A quantum dot of eleven unit cubes in two layers

Layer 1:
· · · ·
· A B ·
C D E ·

Layer 2:
· · F G
· H I ·
· J K ·

Layers are stacked along z, with x to the right and y up the page. Bound the lowest eigenvalue λ of the continuum −∇² in the union of A to K, with ψ = 0 on its surface. Then bound the probabilities of some well-occupied cubes.

Bounds, including those on probabilities, are rounded outwards (lower ones down, upper ones up). Gaps and the probabilities' ranges come from the printed bounds.

Enlarging the dot lowers λ, so the enclosing 4×3×2 box gives λ ≥ π²(1/16 + 1/9 + 1/4) ≥ 4.180. The ball of the same volume 11, with a radius just under 1.3797, lies lower too (Faber–Krahn), so λ ≥ π²/1.3797² ≥ 5.184. Along a wall-to-wall chord of length ℓ, the kinetic energy is at least π²/ℓ² per unit probability. Summed over the axis-parallel chords through a point, 1/ℓ² is 1/9 + 1/4 + 1/4 = 11/18 in D, E, I and K; 1/4 + 1/4 + 1/4 = 3/4 in A, B, H and J; 1/9 + 1/4 + 1 = 49/36 in F; 1/9 + 1 + 1 = 19/9 in C; 1/4 + 1 + 1 = 9/4 in G. So λ ≥ 11π²/18 ≥ 6.031.

A plane section, which costs at least its own lowest level (certified separately), can replace two of the chords. Each cube then pays for its section and for the chord normal to it.

normal | sections and their lower bounds | a cheapest cube | λ ≥
x | BEFIK 4.69; ADHJ 4.93; C, G 19.73 | E: 4.69 + π²/9 | 5.78
y | CDEJK 4.69; ABHI 4.93; FG 12.33 | K: 4.69 + π²/9 | 5.78
z | FGHIJK 4.66; ABCDE 4.69 | H: 4.66 + π²/4 | 7.12

The inscribed 2×2×2 box ABDEHIJK gives λ ≤ 3π²/4 ≤ 7.403. A better trial state mixes the normalized ground states of three boxes, each extended by zero: u₁ on ABDEHIJK (2×2×2, level 7.403), u₂ on CDE (3×1×1, level 20.84) and u₃ on FIK (1×3×1, level 20.84). Where they overlap, (∫uᵢuⱼ, ∫∇uᵢ·∇uⱼ) is (0.291, 1.77) for u₁u₂ and u₁u₃. These are rounded to the safe side, and ψ = 100u₁ + 3u₂ + 3u₃ has ∫ψ² ≥ 10367.2 and ∫|∇ψ|² ≤ 76529.12, so λ ≤ 7.382.

Hersch's method gives each shared face its own number p, and adds p∫ψ² over that face to the energy on one side and −p∫ψ² on the other, which changes nothing in total. Each cube then separates into intervals with these Robin coefficients at their ends (∞ at walls), and λ is at least the lowest cube's level. The table gives each interval's two coefficients and its ground state, with rounded constants and coordinates measured within the cube, and adds up the exact levels, each rounded down.

cube | x ends: ground state | y | z | level ≥
A | (∞, 0.02): sin(1.58x) | (−0.15, ∞): sin(1.47(1−y)) | (∞, 0): sin(πz/2) | 2.50 + 2.15 + 2.46 = 7.11
B | (−0.02, ∞): sin(1.56(1−x)) | (0.12, ∞): sin(1.64(1−y)) | (∞, −0.22): sin(1.42z) | 2.42 + 2.70 + 2.00 = 7.12
C | (∞, −3.55): sinh(3.54x) | (∞, ∞): sin(πy) | (∞, ∞): sin(πz) | −12.57 + 9.86 + 9.86 = 7.15
D | (3.55, 0.01): sin(1.24x + 0.34) | (∞, 0.15): sin(1.66y) | (∞, 0.19): sin(1.68z) | 1.54 + 2.75 + 2.83 = 7.12
E | (−0.01, ∞): sin(1.56(1−x)) | (∞, −0.12): sin(1.49y) | (∞, 0): sin(πz/2) | 2.44 + 2.22 + 2.46 = 7.12
F | (∞, 3.55): sin(2.52x) | (−3.03, ∞): sinh(3.02(1−y)) | (∞, ∞): sin(πz) | 6.36 − 9.10 + 9.86 = 7.12
G | (−3.55, ∞): sinh(3.54(1−x)) | (∞, ∞): sin(πy) | (∞, ∞): sin(πz) | −12.57 + 9.86 + 9.86 = 7.15
H | (∞, −0.17): sin(1.45x) | (0.04, ∞): sin(1.60(1−y)) | (0, ∞): cos(πz/2) | 2.11 + 2.54 + 2.46 = 7.11
I | (0.17, ∞): sin(1.67(1−x)) | (0.02, 3.03): sin(1.21(1−y) + 0.38) | (0.22, ∞): sin(1.70(1−z)) | 2.79 + 1.45 + 2.88 = 7.12
J | (∞, 0.11): sin(1.64x) | (∞, −0.04): sin(1.54y) | (−0.19, ∞): sin(1.44(1−z)) | 2.68 + 2.38 + 2.07 = 7.13
K | (−0.11, ∞): sin(1.50(1−x)) | (∞, −0.02): sin(1.56y) | (0, ∞): cos(πz/2) | 2.24 + 2.42 + 2.46 = 7.12

Hence λ ≥ 7.11, set by A and H, which falls short of the planes' 7.12 only by rounding. Subdividing tightens this. Each row below uses the optimal p on its grid for the lower bound, and Rayleigh–Ritz with piecewise triquadratic functions for the upper one. Graded parts grow as 1:3:5 from both ends.

parts per side | numbers p | functions | lower | upper | gap/upper | time
1 | 15 | 33 | 7.13 | 7.37 | 3.3% | 10 ms
2 equal | 192 | 451 | 7.193 | 7.288 | 1.3% | 50 ms
4 equal | 1824 | 4551 | 7.231 | 7.276 | 0.62% | 0.5 s
4 graded | 1824 | 4551 | 7.244 | 7.273 | 0.40% | 0.5 s
6 graded | 6480 | 16523 | 7.256 | 7.271 | 0.21% | 3.9 s

Add a potential ±v where the ground state has probability P. As a trial state it gives λ(±v) ≤ λ ± vP, so with λ ≤ 7.271, Hersch's lower bounds on λ(+v) and λ(−v) confine P.

place | v | λ(+v) ≥ | λ(−v) ≥ | proved range of P | best trial state
I | 2 | 7.482 | 6.936 | 10.5% to 16.8% | 13.3%
D | 2 | 7.481 | 6.937 | 10.5% to 16.7% | 13.3%
H | 2 | 7.467 | 6.964 | 9.8% to 15.4% | 12.4%